Josephson array at offset charge 1/2 on the chain with third neighbours: moment bootstrap

On the infinite chain with third neighbours (short bonds join i to i + 1, and long bonds i to i + 3), each site has a phase θ and an integer charge n = −i∂/∂θ. A site has 2 short bonds and 2 long bonds. With ν = n − 1/2 and θ_ij = θ_i − θ_j,
H = ½ Σ ν_i² − (2/3) Σ_short cos θ_ij − (1/6) Σ_long cos θ_ij.
Bound the ground-state energy per site, e.

Bounds and proved ranges are rounded outwards (lower ends down, upper ends up). Gaps come from the rounded bounds.

A first lower bound is an uncertainty relation. Let C + iS = (2/3) Σ_short exp i(θ − θ_j) + (1/6) Σ_long exp i(θ − θ_j) around a site, so that C² + S² ≤ 25/9. For A = ν − i(1/2)S, A†A ≥ 0 reads ν² ≥ ½C − ¼S². A site's energy is at least ½ν² − ½C ≥ (1/8)C² − ¼C − 25/72, so e ≥ −17/36. Using instead ν² ≥ 1/4 and C ≤ 5/3 gives −17/24.

Trial states give the upper bounds −0.2438 from a mean-field product with ⟨n⟩ = 0.50 and |⟨exp iθ⟩| = 0.75; −0.2641 from a product of clusters of 4 sites; −0.2723, −0.2779, −0.2793 and −0.2795 from matrix-product states of bond dimension 2, 4, 8 and 12.

The bootstrap works with the moments of a large periodic lattice's ground state, which stays a ground state when averaged over the space group, complex conjugation, the global phase and (θ, ν) → (−θ, −ν). Let 1 be a neighbour of site 0 across a short bond and 2 be a neighbour across a long bond, with a prime for another such neighbour, and average over the choices. Products are Weyl-ordered. Then
e = ½⟨ν²⟩ − (2/3)⟨cos(θ₀ − θ₁)⟩ − (1/6)⟨cos(θ₀ − θ₂)⟩.
Minimizing this under constraints that the ground state obeys gives a lower bound. For any operators O, the matrix ⟨O†O′⟩ is positive (positivity), and ⟨[H, O]⟩ = 0 (stationarity). As no O can lower the energy, the matrix G(O, O′) = ½⟨O†[H, O′] + O′†[H, O]⟩ is positive too (stability). For example,
⟨[H, ν₀ exp i(θ₀ − θ₁)]⟩ = −1/3 − (1/3)⟨cos(θ₁ − θ₁′)⟩ − (1/6)⟨cos(θ₁ − θ₂)⟩ − ⟨ν₀ν₁ cos(θ₀ − θ₁)⟩ + ⟨ν₀² cos(θ₀ − θ₁)⟩ + (1/3)⟨cos(2θ₀ − 2θ₁)⟩ + (1/3)⟨cos(2θ₀ − θ₁ − θ₁′)⟩ + (1/6)⟨cos(2θ₀ − θ₁ − θ₂)⟩ = 0
⟨[H, ν₀ exp i(θ₀ − θ₂)]⟩ = −1/12 − (2/3)⟨cos(θ₁ − θ₂)⟩ − (1/12)⟨cos(θ₂ − θ₂′)⟩ − ⟨ν₀ν₂ cos(θ₀ − θ₂)⟩ + ⟨ν₀² cos(θ₀ − θ₂)⟩ + (1/12)⟨cos(2θ₀ − 2θ₂)⟩ + (2/3)⟨cos(2θ₀ − θ₁ − θ₂)⟩ + (1/12)⟨cos(2θ₀ − θ₂ − θ₂′)⟩ = 0
G(ν, ν) = (2/3)⟨cos(θ₀ − θ₁)⟩ + (1/6)⟨cos(θ₀ − θ₂)⟩
G(exp(iθ), exp(iθ)) = 1/2
G(ν exp(iθ), ν exp(iθ)) = 1/8 + (3/2)⟨ν²⟩ + (2/3)⟨cos(θ₀ − θ₁)⟩ + (1/6)⟨cos(θ₀ − θ₂)⟩
G(exp(iθ), ν exp(iθ)) = 1/4 + ⟨ν²⟩

The first rung is positivity for the operators 1, ν₀, and ν_j and exp ±iθ_0j for the 4 neighbours j of site 0. Later rungs add stationarity and stability, which grow with the moments in use, and these groups of operators (not counting any that the first rung has):
phases (29 operators): exp iθ within five steps
far (30 operators): ν and exp iθ_ij on bonds with an end within one step
two-step (24 operators): exp iθ_ik for two-step paths ijk that contain site 0
doubles (44 operators): exp 2iθ_ij on bonds at site 0, and exp ±i(θ_ji + θ_jk) for paths ijk that contain site 0
kicks (26 operators): exp iθ_i times 1, ν_i, ν_j or exp iθ_ij on the same bonds
currents (16 operators): ν_i exp ±iθ_ij there
integers: ⟨O†N(N − 1)O′⟩ is positive for phase factors O, as N = n₀ or n₀ + n_j is a whole number
Each dual certificate is checked in interval arithmetic. Its residual is controlled by a priori bounds from ⟨ν²⟩ ≤ 2.0, which holds because e is at most the energy of n = 0.

Each row keeps the earlier constraints. Where there was a choice, the first column shows the gap that each candidate would leave, and the best was taken. Gaps to −0.2795 are relative to the best trial state's gain over the state n = 0, which is 1/8 + 0.2795 = 0.4045.
gap if added | added | moments | largest matrix | e ≥ | gap | seconds (other candidates excluded)
– | first rung | 17 | 14 | −0.3998 | 30% | 0.01
phases 30%, far 25%, two-step 22%, doubles 17%, kicks 15%, currents 15%, integers 30%, stationarity 30%, stability 30% | kicks | 63 | 26 | −0.3411 | 15% | 0.03
phases 12%, far 13%, two-step 14%, doubles 15%, currents 15%, integers 15%, stationarity 15%, stability 14% | phases | 135 | 50 | −0.3283 | 12% | 0.05
far 12%, two-step 12%, doubles 12%, currents 12%, integers 12%, stationarity 12%, stability 12% | stationarity | 135 | 50 | −0.3275 | 12% | 0.06
far 11%, two-step 12%, doubles 12%, currents 11%, integers 12%, stability 12% | currents | 153 | 50 | −0.3252 | 11% | 0.07
far 9.5%, two-step 9.7%, doubles 9.3%, integers 9.7%, stability 9.1% | stability | 641 | 50 | −0.3165 | 9.1% | 0.6
far 8.4%, two-step 8.6%, doubles 8.1%, integers 8.7% | doubles | 942 | 74 | −0.3123 | 8.1% | 1
far 7.3%, two-step 7.5%, integers 7.9% | far | 1140 | 104 | −0.3089 | 7.3% | 2
two-step 7.0%, integers 7.0% | two-step | 1251 | 128 | −0.3079 | 7.0% | 3
– | integers | 1405 | 128 | −0.3067 | 6.7% | 4
The last rung has 142 stationarity equations. Its gap is 8.4% without currents, 7.5% without doubles, 7.3% without far, 7.2% without stability, 7.0% without two-step, 7.0% without integers, 6.9% without stationarity and still 6.7% without kicks or without phases.

Some optimal moments of the first and last rungs follow. They are uncertified, and quantities at an optimum use their unrounded values. Extremizing a moment on the last rung, with the energy held below the best trial state's, proves a range for it. A dash marks a first-rung moment that isn't in e, or a range that wasn't calculated.
moment | first rung | last rung | proved range
⟨ν²⟩ | 0.31 | 0.45 | 0.40 to 0.57
⟨cos(θ₀ − θ₁)⟩ | 0.676 | 0.652 | 0.587 to 0.682
⟨cos(θ₀ − θ₂)⟩ | 0.63 | 0.59 | 0.43 to 0.65
⟨ν₀ν₁⟩ | – | −0.129 | –
⟨cos(2θ₀ − 2θ₁)⟩ | – | 0.186 | –
At the last optimum, G(exp(iθ), ν exp(iθ))² ≤ G(exp(iθ), exp(iθ)) G(ν exp(iθ), ν exp(iθ)) reads 0.703² ≤ 0.500 × 1.34. In all, −0.3067 ≤ e ≤ −0.2795. Fitted to the last rung's moments, the operator A ≈ ν₀ − 0.49i Σ_short sin θ_0j − 0.26i Σ_long sin θ_0j + 0.068i Σ_short sin 2θ_0j + 0.042i Σ_long sin 2θ_0j has ⟨A†A⟩ = 0.017 before rounding, against 0.45 for its first term alone, so its square is a nearly tight constraint.

With kicks, phases, stationarity, currents and stability added, at other Josephson couplings:
factor | e ≥ | trial state's e | ⟨ν²⟩
1/4 | −0.019 | 0.051 | 0.02 to 0.31
1/2 | −0.088 | −0.046 | 0.05 to 0.40
2 | −0.896 | −0.869 | 0.62 to 0.81
4 | −2.209 | −2.153 | 0.97 to 1.18